Bottom of the lowest band, from local energies, in a body-centred cubic lattice with space group I2₁3

A particle in the infinite continuum has H = −∇² + V, where

V = −0.4 C₁ + 0.4 C₂
C₁ = sin(x + y) + sin(x − y) + cyclic
C₂ = cos 2x + cos 2y + cos 2z

Lengths are in units of a/2π and energies of (2πħ/a)²/2m, for a cube of side a. Reciprocal vectors G = (h, j, l) have integer entries with h + j + l even, and |G|² = h² + j² + l². Bound the least energy E₀, which is measured from V's mean. “+ cyclic” adds the two images, under x → y → z → x, of all the terms before it in its sum.

Bounds are rounded outwards (lower ones down, upper ones up). Percentages come from the printed numbers.

Term by term V ≥ −(0.4×6 + 0.4×3) = −3.6, and subdividing the cell proves V ≥ v = −1.7. To improve on E₀ ≥ −1.7, write H = (∇ + ∇S)†·(∇ + ∇S) + ε, with S real and periodic. Here ε = V + ∇²S − |∇S|² is the local energy of exp(−S). The first term is nonnegative and annihilates exp(−S), so min ε ≤ E₀ ≤ max ε (Barta).

Build S from C₁ and C₂. Each symmetrized wave C below has −∇²C = tC, so its coefficient in ∇Cᵢ·∇Cⱼ is that in CᵢCⱼ times (tᵢ + tⱼ − t)/2.

wave | t | size at most
C₁ | 2 | 6
C₂ | 4 | 3
C₃ = sin 2x cos y sin z + cyclic | 6 | 3
C₄ = cos 2x sin y cos z + cyclic | 6 | 3
C₅ = cos(2x + 2y) + cos(2x − 2y) + cyclic | 8 | 6
C₆ = sin(3x + y) + sin(3x − y) + cyclic | 10 | 6
C₇ = sin(3x + z) − sin(3x − z) + cyclic | 10 | 6
C₈ = cos 4x + cos 4y + cos 4z | 16 | 3

C₁² = 3 + 4 C₃ − (1/2) C₅, so |∇C₁|² = 6 − 4 C₃ + C₅
C₁C₂ = 2 C₄ + (1/2) C₆ + (1/2) C₇, so ∇C₁·∇C₂ = −C₆ − C₇
C₂² = 3/2 + C₅ + (1/2) C₈, so |∇C₂|² = 6 − 2 C₈

For S = s₁C₁ + s₂C₂, ε has mean −6 s₁² − 6 s₂², and its terms include C₁ times −0.4 − 2 s₁ and C₂ times 0.4 − 4 s₂.

The coefficients −0.2 and 0.1 would make ∇²S cancel V. Taking just that, S = −0.2 C₁ + 0.1 C₂ gives
ε = −0.3 + 0.16 C₃ − 0.04 C₅ − 0.04 C₆ − 0.04 C₇ + 0.02 C₈.
The waves add up to at most 1.2600 in size, so E₀ ≥ −1.560.

Tuned for the true minimum, S = −0.15 C₁ + 0.086 C₂ gives
ε = −0.179376 − 0.1 C₁ + 0.056 C₂ + 0.09 C₃ − 0.0225 C₅ − 0.0258 C₆ − 0.0258 C₇ + 0.014792 C₈.
At (π/2, π/2, π/2), ε ≈ −0.438, and subdivision proves −0.445 ≤ ε ≤ 0.35 everywhere.

Since min ε is concave in S, it can be maximized numerically, and then proved by subdivision. The listed waves join S in order of their terms' sizes in the last ε above. The shortfall is measured from the upper end of −0.2766 ≤ E₀ ≤ −0.2765, which Ritz's method and a Schur complement give in 628 fully symmetric functions (the ground state is positive, so it has that symmetry).

waves in S | rounded coefficients of C₁, C₂ | E₀ ≥ | relative shortfall | time
C₁ and C₂ | −0.15, 0.086 | −0.442 | 60% | 0.1 s
+ C₃, C₆ | −0.16, 0.095 | −0.368 | 33% | 1.3 s
+ C₄, C₅, C₇, C₈ | −0.18, 0.096 | −0.304 | 9.9% | 0.6 s
+ 8 more from the previous row's ε | −0.18, 0.098 | −0.294 | 6.3% | 0.8 s

The dual of the first row minimizes the energy over densities subject only to the uncertainty relation ⟨−∇²⟩ ≥ ⟨C₁⟩²/⟨6 − 4 C₃ + C₅⟩ and those for other mixtures of C₁ and C₂. These means are uncertified:

mean of | relaxed density | ground state
C₁ | 1.4 | 1.0
C₂ | −0.44 | −0.27
−∇² | 0.28 | 0.24

Second-order perturbation theory gives −0.4²×3/2 − 0.4²×(3/2)/4 ≈ −0.3000, which is provably too low, by about 8.5% of |E₀|.